Three spin-½ fermions in a double well, in one dimension

Three spin-½ fermions (ħ = m = 1) move in the continuum on the whole line, in the potential v(x) = −5 exp(−(x + 1.5)²/0.5625) − 4 exp(−(x − 1.5)²/0.5625). They have the softened dipolar repulsion w(r) = 0.5/(r² + 0.5625)^(3/2). E is the lowest doublet, and E′ the lowest quartet.

Bounds, including those on v and orbital energies, are rounded outwards (lower ones down, upper ones up). Gaps come from the printed numbers.

Cutting the line at ±11 with Neumann conditions can only lower E, and v ≥ −0.001 outside. With one, two or three particles out there, their repulsion dropped and the rest bounded as below, the energy is at least −5.716 − 0.001 = −5.717, −3.228 − 2 × 0.001 = −3.230 or −3 × 0.001 = −0.003. So a lower bound for |x| < 11 holds on the whole line, up to −5.717.

Inside the cuts, orbitals 1 to 7 have energies of at least −3.228, −2.450, −0.577, −0.146, 0.016, 0.021, 0.144. Dropping w gives E ≥ −2 × 3.228 − 2.450 = −8.906.

A preliminary trial state gives E ≤ −8.1. Bazley's inequality w ≥ P[P(w + c)⁻¹P]⁻¹P − c holds for any projection P and shift c > 0. If P keeps the orbital products with energy under the cutoff −8.1 + 3c, all others stay at or above −8.1, and a finite matrix gives the bound. Projected singly, the pairs in the orbitals (1,1,2), even or odd under exchange, would trade means for harmonic means:
pair | number | ⟨w⟩ | 1/⟨1/(w + 0.5)⟩ − 0.5
(1,1) even | 1 | 0.767 | 0.660
(1,2) odd | 1.5 | 0.023 − 0.001 ≈ 0.022 | 0.022
(1,2) even | 0.5 | 0.023 + 0.001 ≈ 0.024 | 0.022
First order is about −8.906 + 0.767 + 1.5 × 0.022 + 0.5 × 0.024 ≈ −8.094. The cutoff −6.6 keeps three doublets and gives −8.199. The best trial state's main configurations in the first eight orbitals have these uncertified weights.
orbitals | energy | in that matrix's lowest state | in the best trial state (hard-wall orbitals)
(1,1,2) | −2 × 3.228 − 2.450 = −8.906 | 0.9999 | 0.9960
(2,3,3) | −2.450 − 2 × 0.577 = −3.604 | left out | 0.0007
(1,2,4) | −3.228 − 2.450 − 0.146 = −5.824 | left out | 0.0004
(1,2,7) | −3.228 − 2.450 + 0.144 = −5.534 | left out | 0.0002
all others | – | 0.0001 | 0.0027

Rayleigh–Ritz with walls at ±11 gives upper bounds, and gaps are relative to w's effect, 0.799.
c | cutoff | Neumann states | lower | upper | gap | time
0.5 | −6.6 | 3 | −8.20 | −8.09 | 14% | 20 ms
0.7 | −6 | 12 | −8.180 | −8.090 | 11% | 30 ms
1.5 | −3.6 | 70 | −8.133 | −8.101 | 4.0% | 40 ms
2 | −2.1 | 223 | −8.123 | −8.104 | 2.4% | 70 ms
3 | 0.9 | 928 | −8.1143 | −8.1074 | 0.86% | 0.43 s
So −8.1143 ≤ E ≤ −8.1074. Removing particles in turn (the least spin is lowest, by Lieb–Mattis) leaves two particles in [−5.71549, −5.71531], costing 2.39191 to 2.39899, then one particle in [−3.22735, −3.22734], costing 2.48796 to 2.48815.

The same method encloses the other state.
state | bound without w (inside the cuts) | main orbitals and weight | lower | upper | minus E
lowest quartet | −6.255 | (1,2,3), 98% | −5.9092 | −5.9056 | [2.1982, 2.2087]

Other repulsions give:
w | E | E′ − E
0.05/(r² + 0.5625)^(3/2) | [−8.82287, −8.82275] | [2.60614, 2.60640]
0.125/(r² + 0.5625)^(3/2) | [−8.70217, −8.70155] | [2.53803, 2.53942]
0.25/(r² + 0.5625)^(3/2) | [−8.5062, −8.5004] | [2.4230, 2.4316]
0.75/(r² + 0.5625)^(3/2) | [−7.751, −7.719] | [1.958, 2.006]